Weighted clusters for the spin-1/2 Heisenberg model in a field on the line graph of the tungsten carbide net, J = (1, 1, 1), h = 1.5

Spins 1/2 sit on the infinite line graph of the tungsten carbide net (a site on each of its bonds, with two sites joined if those bonds meet). Its 3D cell has six sites (A1 to A6), and A2(0,0,1) is A2 shifted by (0,0,1) cells. Each cell's 30 bonds form three symmetry classes:
class 1, J₁ = 1: A1–A2, A1–A2(0,0,1), A3–A5, A3–A5(0,0,−1), A4–A6, A4–A6(0,0,−1) (making chains)
class 2, J₂ = 1: A1–A3, A1–A3(1,0,1), A1–A4, A1–A4(1,1,1), A2–A5, A2–A5(1,0,−1), A2–A6, A2–A6(1,1,−1), A3–A6, A3–A6(0,1,−1), A4–A5, A4–A5(0,−1,−1) (making a connected net)
class 3, J₃ = 1: A1–A5, A1–A5(1,0,0), A1–A6, A1–A6(1,1,0), A2–A3, A2–A3(1,0,0), A2–A4, A2–A4(1,1,0), A3–A4, A3–A4(0,1,0), A5–A6, A5–A6(0,1,0) (making sheets)
H = Σ J Sᵢ·Sⱼ − h Σ Sᶻᵢ counts each bond once, with h = 1.5 and ħ = 1. Bound the ground-state energy per site, e.

Bounds are rounded outwards (lower ones down, upper ones up), and a tiny safety margin can shift even round values. Unless stated otherwise, gaps and percentages come from the printed numbers.

Let c₁, c₂, c₃ be the means of ⟨S·S⟩ over each class and m that of ⟨Sᶻ⟩ over the sites. Then e = c₁ + 2c₂ + 2c₃ − 1.5 m. Let each bond take the field 0.15 |J| from each end. One bond splits by its total Sᶻ, with levels −0.75, 0.25, 0.1, 0.4. Term by term, e ≥ −5 × 0.75 = −3.7500.

Any state bounds e from above. These repeat a unit along the given cell vectors, perhaps with commuting or disjoint gates on top, so that interval arithmetic can evaluate them on the infinite lattice.
optimized unit | repeated by | e ≤
six unentangled spins | (1,0,0) (0,1,0) (0,0,1) | −0.3437
six spins with 30 commuting gates exp(−iθSᶻSᶻ), one a bond, in local axes | (1,0,0) (0,1,0) (0,0,1) | −0.5186
one 12-site cluster | (1,1,−1) (1,0,0) (0,1,1) | −0.5296
one 12-site cluster joined by three 4-site gates | (1,1,−1) (1,0,0) (0,1,1) | −0.5549

For Anderson's cluster bound, spread one cell's total couplings, 6 for c₁, 12 for c₂, 12 for c₃ and −9 for m, over the matching terms in a cluster, to make an operator W. Averaged over its symmetry copies, ⟨W⟩ = 6e in the ground state, so e ≥ λ/6 for its lowest eigenvalue λ. The weights can be tuned, and other terms added with weights that cancel over equivalent places, since neither changes that average. These are six of 50 clusters tried with tuned weights, each the best trade-off of bound and simplicity in its size range, except V, picked as a weaker contrast:
I, A1 with four of its ten neighbours: A1, A5, A6, A3, A4
II, a 6-site simplex: A1, A2, A3, A4, A5, A6
III, a 5-site simplex with four of its 26 neighbours: A1, A3, A4, A5, A6, A2, A2(0,0,1), A3(1,0,1), A4(1,1,1)
IV, A1 with its ten neighbours: A1, A2, A2(0,0,1), A5, A6, A5(1,0,0), A6(1,1,0), A3, A4, A3(1,0,1), A4(1,1,1)
V, a class-3 triangle with six of its 18 neighbours and three further sites: A1, A5, A6, A2, A3, A4, A2(0,0,1), A3(0,0,1), A4(0,0,1), A1(0,0,1), A5(0,0,1), A6(0,0,1)
VI, A1 with its ten neighbours and three further sites: A1, A2, A5, A6, A3, A4, A2(0,0,1), A5(1,0,0), A6(1,1,0), A3(1,0,1), A4(1,1,1), A1(0,0,−1), A3(1,0,0), A4(1,1,0)

The table has certified lower bounds on e, with the number of free weights in brackets. The gap is from a row's best bound to the best trial state's energy, relative to that energy's magnitude, 0.5549.
cluster | sites | bonds by class | equal weights | tuned weights | added pair terms | added three-site terms | gap | seconds
I | 5 | 2+4+4 | −0.9001 | −0.9001 (5) | −0.9001 (11) | −0.9001 (24) | 62% | 0.1
II | 6 | 3+6+6 | −0.7501 | none free | none free | none free | 35% | 0.1
III | 9 | 4+8+9 | −0.9126 | −0.7368 (15) | −0.7359 (37) | −0.7340 (108) | 32% | 4
IV | 11 | 6+12+12 | −0.7349 | −0.6873 (9) | −0.6843 (21) | −0.6815 (56) | 23% | 3
V | 12 | 9+12+12 | −0.8652 | −0.7501 (3) | −0.7501 (7) | −0.7501 (17) | 35% | 2
VI | 14 | 9+14+15 | −0.8698 | −0.6871 (28) | −0.6839 (102) | not run | 23% | 91
On IV, tuned weights close 26% of the gap from −0.7349, added pair terms 1.7% and added three-site terms 1.6%. The 11 sites of IV beat the 12 of V by 0.0686.

Number the sites of IV from 1 to 11. Each row's terms share its weight evenly.
for | terms | equal weight | mean in a ground state of that W | tuned weight
c₁ | 1–2, 1–3 | 2 | −0.130 | 3.04
c₁ | 4–8, 5–9, 6–10, 7–11 | 4 | −0.123 | 2.96
c₂ | 1–8, 1–9, 1–10, 1–11 | 4 | −0.093 | 6.08
c₂ | 2–4, 2–5, 3–6, 3–7 | 4 | −0.141 | 2.96
c₂ | 4–9, 5–8, 6–11, 7–10 | 4 | −0.164 | 2.96
c₃ | 1–4, 1–5, 1–6, 1–7 | 4 | −0.092 | 6.08
c₃ | 2–8, 2–9, 3–10, 3–11 | 4 | −0.136 | 2.96
c₃ | 4–5, 6–7 | 2 | −0.184 | 1.48
c₃ | 8–9, 10–11 | 2 | −0.187 | 1.48
m | 1 | −9/11 | −0.167 | −2.47
m | 2, 3 | −18/11 | 0.087 | −1.31
m | 4, 5, 6, 7 | −36/11 | 0.061 | −2.61
m | 8, 9, 10, 11 | −36/11 | 0.062 | −2.61
Equal weights let m be −0.167 on site 1 but 0.087 on the equivalent site 2. Tuning gives these two terms the weights −2.5 and −0.66, and both means become 0.095 in a mixture of the tuned W's lowest states. For total Sᶻ = −3/2, −1/2, 1/2, 3/2, 5/2, W's lowest levels are −3.0634, −3.9526, −4.1248, −4.0082, −4.1226, and no other sector goes below the least of them. With these rounded weights, interval Cholesky factorization proves W ≥ −4.1248, so e ≥ −0.6875. The table's −0.6873 comes from a separate certificate, with the weights tuned to seven decimals.

That optimum still tells apart operators that the lattice makes equivalent. Added terms equalize the sets (a), (b) and (c) in turn, each the best of up to four tried, using six of the twelve further free weights.
set | added terms | mean just before its turn | weight
(a) | Sᶻ₁Sᶻ₄, Sᶻ₁Sᶻ₅, Sᶻ₁Sᶻ₆, Sᶻ₁Sᶻ₇ | −0.033 | −1.716
(a) | Sᶻ₂Sᶻ₈, Sᶻ₂Sᶻ₉, Sᶻ₃Sᶻ₁₀, Sᶻ₃Sᶻ₁₁ | −0.026 | 0.858
(a) | Sᶻ₄Sᶻ₅, Sᶻ₆Sᶻ₇ | −0.026 | 0.429
(a) | Sᶻ₈Sᶻ₉, Sᶻ₁₀Sᶻ₁₁ | −0.026 | 0.429
(b) | Sᶻ₁Sᶻ₈, Sᶻ₁Sᶻ₉, Sᶻ₁Sᶻ₁₀, Sᶻ₁Sᶻ₁₁ | −0.031 | −1.716
(b) | Sᶻ₂Sᶻ₄, Sᶻ₂Sᶻ₅, Sᶻ₃Sᶻ₆, Sᶻ₃Sᶻ₇ | −0.021 | 0.858
(b) | Sᶻ₅Sᶻ₈, Sᶻ₄Sᶻ₉, Sᶻ₇Sᶻ₁₀, Sᶻ₆Sᶻ₁₁ | −0.021 | 0.858
(c) | SˣSˣ + SʸSʸ on 1–2, 1–3 | −0.075 | 0.858
(c) | SˣSˣ + SʸSʸ on 4–8, 5–9, 6–10, 7–11 | −0.091 | −0.858
The 13 earlier weights are now 2.567, 3.433, 6.849, 2.575, 2.576, 6.849, 2.575, 1.288, 1.288, −2.273, −1.345, −2.691, −2.691. With this rounding, W ≥ −4.1063, so e ≥ −0.6844, a gain of 0.0031. With unrounded weights, the three steps bring 9%, 42% and 49% of the gain. The table's −0.6843 comes from a separate certificate, with all 21 free weights tuned to seven decimals.

The best lower bound is the table's entry for IV with added three-site terms, whose certificate isn't printed. So −0.6815 ≤ e ≤ −0.5549, which is 0.2112 to 0.3378 below the unentangled state's −0.3437.
uncertified mean | optimum of cluster IV | best trial state | difference × coefficient in e
c₁ | −0.1081 | −0.2081 | −0.1000
c₂ | −0.1081 | −0.0206 | 0.1750
c₃ | −0.1081 | −0.0818 | 0.0526
m | 0.0940 | 0.0946 | −0.0009
The last column adds up to 0.1267, which differs from cluster IV's gap of 0.1266 owing to rounding.

Retuning cluster IV, without added terms, at other values of h gives these bounds, beside its uncertified means:
h | e ≥ | c₁ | c₂ | c₃ | m
0 | −0.6001 | −0.14 | −0.11 | −0.12 | 0.0001
0.5 | −0.6153 | −0.11 | −0.12 | −0.12 | 0.04
1 | −0.6430 | −0.12 | −0.11 | −0.11 | 0.07
2 | −0.7350 | −0.11 | −0.11 | −0.11 | 0.10
2.5 | −0.8037 | −0.07 | −0.07 | −0.07 | 0.19
3.5 | −0.9900 | −0.07 | −0.07 | −0.07 | 0.19
Used as a trial state at another h, the original ground state has energy e + (−m)(h − 1.5), which can't be below that row's bound. Since e ≤ −0.5549, h = 3.5 gives m ≤ (−0.9900 + 0.5549)/(−2) ≤ 0.218 and h = 0 gives m ≥ (−0.6001 + 0.5549)/1.5 ≥ −0.031.